The vertical singlet–triplet gap of phenylboronic acid, by partitioning

Phenylboronic acid, C₆H₇BO₂, has the SMILES OB(O)c1ccccc1, whose order numbers its heavy atoms. It is held planar, with these (y, z) in Å and their images under y → −y: O1 (1.21, −2.57), B2 (0, −1.92), C4 (0, −0.36), C5 (1.21, 0.36), C6 (1.21, 1.76), C7 (0, 2.46), H on O1 (1.15, −3.54). The other hydrogens lie on the outer bisectors, with C–H = 1.09 Å. Ĥ is the Coulomb Hamiltonian of 8 of its 10 valence π electrons (56 electrons in all are frozen) in 8 orbitals: π₂² π₃² π₄² π₅² of Hartree–Fock (RHF) in 6-31G, and the 4 virtual π combinations closest to the STO-3G space. Its rounded integrals define a finite-basis problem, not the continuum one. Energies are in mEh, with totals counted from E(RHF) = −405.664 Eh. The Fock levels are π₂ −510 (50% each on O1 and O3), π₃ −486, π₄ −327 (34% on C4), π₅ −322 (26% each on C6 and C8), π₆ 192 (26% on B2), π₇ 246 (26% each on C5 and C9), π₈ 342 (44% on B2) and π₉ 488 (24% on C4). Percentages are uncertified weights of orbitals on atoms and, below, of vectors in excitations i → a of the RHF determinant (only the largest are listed). The active orbitals are then relaxed to minimize the mean energy of the two states below (CASSCF), and keep their names.

Bound G = E(triplet) − E(singlet) between the lowest states of each spin in these orbitals (labels in C₂v), from growing sets of perturbatively selected configurations. Bounds are rounded outwards. Widths are taken from the printed bounds; other table entries, intermediate steps and diagnostics use unrounded values.

As an exception, the bounds on G come from the printed bounds on the two energies. The Ritz bound U is rounded up.

Each set starts from the heaviest configuration in its spin's lowest state, as found by an untimed diagonalization. The kept configurations give a Ritz bound U, with residual r. Replacing Ĥ's block among the others by anything smaller gives a lower bound, as a small Schur complement. Two choices are a flat floor q, and a scaled diagonal U + κ(D − U), with D each configuration's mean energy. The best q and κ are found from that whole block, and proved by Cholesky factorizations. For small r, the scaled bound is usually about U − e₂/κ, where e₂ = Σr²/(D − U) is the second-order correction.

The singlet (900 ¹A₁ states) starts from RHF's occupations. Its largest second-order terms are 12.3 (π₄ π₅ → π₆ π₇), 11.5 (π₅² → π₇²) and 5.09 (π₄² → π₆²). With a residual norm of 237.76 and q = 213, the flat bound is 107.44 − √(105.56² + 237.76²) > −152.8.
kept | ms | U | ‖r‖ | q | flat bound | e₂ | κ | scaled bound | state that limits κ
1 | 230 | 1.9 | 238 | 213 | −152.8 | 65.3 | 0.27 | −142.7 | 16% π₄² → π₆²
5 | 240 | −25.3 | 219 | 229 | −164.4 | 41.8 | 0.37 | −124.9 | 7.1% π₅² → π₆²
21 | 290 | −58.8 | 151 | 235 | −135.3 | 15.8 | 0.45 | −95.3 | 7.8% π₄² π₅² → π₆² π₇²
68 | 230 | −74.7 | 77.2 | 450 | −88.6 | 3.08 | 0.56 | −80.9 | 12% π₂ → π₇
175 | 260 | −78.0 | 37.7 | 464 | −81.4 | 0.652 | 0.57 | −79.3 | 7.6% π₂ π₃ → π₆ π₇
405 | 450 | −78.754 | 6.87 | 511 | −78.843 | 0.0190 | 0.61 | −78.788 | 4.5% π₂ π₃² → π₆² π₇
With 175 kept, the scaled bound is 0.53 under the uncertified −78.775, and the flat one 2.6. Plain U − e₂ is no bound: with 1 kept it gives −63.4, above that −78.775.

The triplet (1160 ³A₁ states) starts from π₄ → π₆. Left outside is a state that is 84% π₅ → π₇, too low for a useful κ. With a residual norm of 288.32 and q = 86, the flat bound is 158.64 − √(72.64² + 288.32²) ≈ −138.7.
kept | ms | U | ‖r‖ | q | flat bound | e₂ | κ | scaled bound | state that limits κ
1 | 240 | 231.3 | 288 | 86 | −138.7 | – | – | – | 84% π₅ → π₇
7 | 830 | 150.9 | 250 | 230 | −64.8 | 79.0 | 0.17 | −38.5 | 41% π₃ → π₆
24 | 490 | 101.1 | 200 | 270 | −55.9 | 33.3 | 0.30 | 0.8 | 38% π₄ π₅ → π₆ π₇
82 | 500 | 71.8 | 131 | 451 | 17.2 | 11.1 | 0.51 | 46.2 | 19% π₂ → π₇
222 | 510 | 58.9 | 51.0 | 573 | 52.5 | 1.24 | 0.54 | 56.3 | 9.7% π₂ π₃ → π₆ π₇
522 | 910 | 57.462 | 10.6 | 739 | 57.283 | 0.0478 | 0.61 | 57.379 | 7.0% π₂ π₄ π₅² → π₆² π₇ π₉
With 222 kept, the scaled bound is 1.1 under the uncertified 57.411, and the flat one 4.9. Plain U − e₂ is no bound: with 7 kept it gives 71.9, above that 57.411. Ignoring the signs outside the kept 222, as Gershgorin's discs do, would cut κ from 0.54 to −0.53.

Factorizations show that no other symmetry of either spin in this space falls below its bound. Row by row, with the better lower bound, G lies in [−140.6, 374.0], [−13.2, 275.8], [59.6, 196.4], [120.9, 152.7], [134.3, 138.2] and [136.133, 136.250]. The last is [3.7043, 3.7076] eV, with a width of 0.086% of the uncertified |G| = 136.2 mEh. In this space the singlet is lower, as row 3 is the first to show.